7 repelling beads joined by 9 springs

Classical beads a to g move in a plane. Each of the springs ab, ae, af, bc, bf, cd, cg, de, ef has the energy r²/2, and each of the 21 pairs of beads adds −ln r, r being their distance. Springs can cross. Enclose the lowest energy E₀.

Bounds are rounded outwards (lower ones down, upper ones up), the best c down, and energies in other dimensions up. Unless stated otherwise, gaps come from the printed bounds.

For any w > 0, −ln r ≥ m(w) − wr²/2 with m = (1 + ln w)/2, and equality at w = 1/r². Giving each pair a weight w leaves Σ m(w) plus a quadratic form in the positions, with the matrix Ω = L − L(w), where L is the springs' graph Laplacian and L(w) that of the weights. So Ω ⪰ 0 proves E₀ ≥ Σ m(w).

Equal weights. The degrees are 3, 3, 3, 2, 3, 3, 1, and det(λ − L) = λ(λ − 4)(λ² − 6λ + 7)(λ³ − 8λ² + 17λ − 8). Its lowest nonzero root, 0.65708, must cover the eigenvalue 7w of L(w), so w = 0.09386 (rounded down) and E₀ ≥ −14.35.

Paths. There are 9, 9, 3 pairs at graph distances D = 1, 2, 3. Try w = c/D². By Cauchy–Schwarz a pair's r² is at most D times the sum of r² along a shortest path, so it loads each spring there by c/D, shared equally among such paths. The loads, divided by c, are
bc: 1 + 4/2 + 2/3 = 3.6667
cg: 1 + 2/2 + 3/3 = 3
cd de: 1 + 3/2 + 1/3 = 2.8333
ab bf: 1 + (3/2)/2 + 1/3 = 2.0833
ae ef: 1 + (3/2)/2 = 1.75
af: 1
Loads up to 1 keep Ω ⪰ 0, so c ≈ 0.2727. The unrounded c gives m ≈ −0.1496, −0.8428, −1.2483 and E₀ ≥ −12.68. Testing Ω directly allows c = 0.3752, for −9.33.

Free weights. E is convex in the Gram matrix of the beads, so its minimum in 6 dimensions is easy to find, and its unrounded distances give the best w, here rounded down.
pairs | D | r | w | m | r in 2D
ab bf | 1 | 1.412 | 0.501 | 0.1544 | 1.17–1.67
ae ef | 1 | 1.290 | 0.6 | 0.2446 | 1.08–1.51
af | 1 | 0.874 | 1.31 | 0.6350 | 0.76
bc | 1 | 2.050 | 0.238 | −0.2177 | 2.06
cd | 1 | 1.607 | 0.387 | 0.0253 | 1.58
cg | 1 | 1.748 | 0.327 | −0.0589 | 1.75
de | 1 | 1.756 | 0.324 | −0.0635 | 1.74
ac cf | 2 | 3.239 | 0.0953 | −0.6754 | 3.18–3.46
ad df | 2 | 2.665 | 0.14 | −0.4831 | 2.70–2.79
bd | 2 | 2.122 | 0.222 | −0.2525 | 2.10
be | 2 | 1.766 | 0.32 | −0.0697 | 1.69
bg | 2 | 3.684 | 0.0736 | −0.8046 | 3.70
ce | 2 | 2.886 | 0.12 | −0.5601 | 2.84
dg | 2 | 3.136 | 0.101 | −0.6463 | 3.11
ag fg | 3 | 4.948 | 0.0408 | −1.0995 | 4.86–5.19
eg | 3 | 4.620 | 0.0468 | −1.0309 | 4.58
Ω has the diagonal 0.313, 1.144, 1.737, 0.686, 0.989, 0.313, 0.37, and exact elimination finds only the positive pivots 0.313, 0.349, 0.641, 0.03, 0.004, 0.0008. So E₀ ≥ −6.77. Weights of 14 digits (<0.01 s) give −6.75, and with the best of 150 descents in 2D,
−6.75 ≤ E₀ ≤ −6.58.

Relative to the spring energy, which the virial theorem fixes at 10.5, the gap is 74% with equal weights, 58% with paths, 26% with the best c and 1.6% with free weights. The relaxed optimum spans 3 dimensions (numerically), with Σx² = 20.4, 2.89, 0.382 along its principal axes. The trial has Σx² = 21.0, 3.02. Of the gap, from unrounded values, 3.6% is the quadratic form Ω, and the tangents lose 96.4%, led by the rows of ab (40.4%), ae (36.7%) and af (11.4%). The best energies found in 1D (−5.04) and in 3D (−6.74) obey the same bound.